A renormalized lower bound for the spin-1 Ising chain with a field along z and a Dzyaloshinskii–Moriya term

Each site n ∈ ℤ has a spin Sₙ of length 1 (ħ = 1), and

H = Σₙ [−SˣₙSˣₙ₊₁ − Sᶻₙ + 0.5 (SᶻₙSˣₙ₊₁ − SˣₙSᶻₙ₊₁)].

Bound the ground-state energy per site, e, by consistent marginals that a matrix-product tensor compresses.

Bounds are rounded outwards (lower ones down, upper ones up). Gaps come from the printed numbers.

Take the matrix-product state with A(+) = [[30, 5], [5, 9]], A(0) = [[−23, 5], [6, 5]] and A(−) = [[9, −5], [−4, 1]]. On the entries 11, 12, 22 of a symmetric M, its transfer map M → ΣAMAᵀ is [[1510, −20, 75], [−24, 239, 65], [77, 142, 107]], with leading eigenvalue 1514.30. Contracting with the left and right fixed points [[0.950, −0.005], [−0.005, 0.050]] and [[0.950, −0.015], [−0.015, 0.050]] (shown rounded) gives ⟨SˣₙSˣₙ₊₁⟩ = 0.7212, ⟨Sᶻₙ⟩ = 0.5343 and ⟨SᶻₙSˣₙ₊₁ − SˣₙSᶻₙ₊₁⟩ = −0.0006, so e ≤ −1.2558. Bond dimension χ = 16 gives e ≤ −1.255941. The best product state found has −1.250000, which puts the correlation energy at about 0.005941. Gaps to −1.255941, in brackets below, are fractions of that.

Minimizing the energy over density matrices of a window whose left and right marginals agree gives e ≥ −1.307 on 2 sites (859%), −1.272 on 3 (270%), −1.2618 on 4 (99%) and −1.2585 on 5 (43%), the last in 6 s.

Beyond four sites, keep only ω = (1⊗W⊗1)ρ(1⊗W⊗1)ᵀ, of side 9χ², where W sends the inner spins to the product of their matrices: ++ → [[925, 195], [195, 106]], +0 → [[−660, 175], [−61, 70]], +− → [[250, −145], [9, −16]], 0+ → [[−665, −70], [205, 75]], 00 → [[559, −90], [−108, 55]], 0− → [[−227, 120], [34, −25]], −+ → [[245, 0], [−115, −11]], −0 → [[−237, 20], [98, −15]], −− → [[101, −50], [−40, 21]], and so on. If R and L multiply in one more spin's matrix on the right and on the left, the next length's ω′ ⪰ 0 has tr_right ω′ = (1⊗R)ω(1⊗R)ᵀ and tr_left ω′ = (L⊗1)ω(L⊗1)ᵀ. The true state meets all these conditions whatever the tensor, so each entry below is a lower bound on e. A column ends when it stalls, closes the gap or grows costly.

sites | side of ρ | the tensor above | a χ = 3 tensor with energy −1.255939
6 | 729 | −1.2571 (20%), 0.2 s | −1.2571 (20%), 1 s
8 | 6561 | −1.25625 (5.2%), 0.3 s | −1.25623 (4.9%), 3 s
12 | 3¹² | −1.256021 (1.3%), 0.6 s | −1.255965 (0.40%), 7 s
16 | 3¹⁶ | −1.256011 (1.2%), 0.8 s | −1.255946 (0.084%), 11 s
24 | 3²⁴ | −1.256012 (1.2%), 1 s | −1.255945 (0.067%), 20 s

Compression leaves a gap of 0.000004 at best in this table, 640 times smaller than the 0.002559 of five full sites. A random χ = 2 tensor gives −1.2575 (26%) on 12 sites. Altogether −1.255945 ≤ e ≤ −1.255941. The lower bound comes from the table's entry for 24 sites and χ = 3, and the upper from the state with χ = 16, by separate certificates that are not printed.

uncertified mean | optimum on 24 sites, χ = 3 | a trial state of large χ
SˣₙSˣₙ₊₁ | 0.7298 | 0.7298
Sᶻₙ | 0.5258 | 0.5258
SᶻₙSˣₙ₊₁ − SˣₙSᶻₙ₊₁ | −0.0006 | −0.0006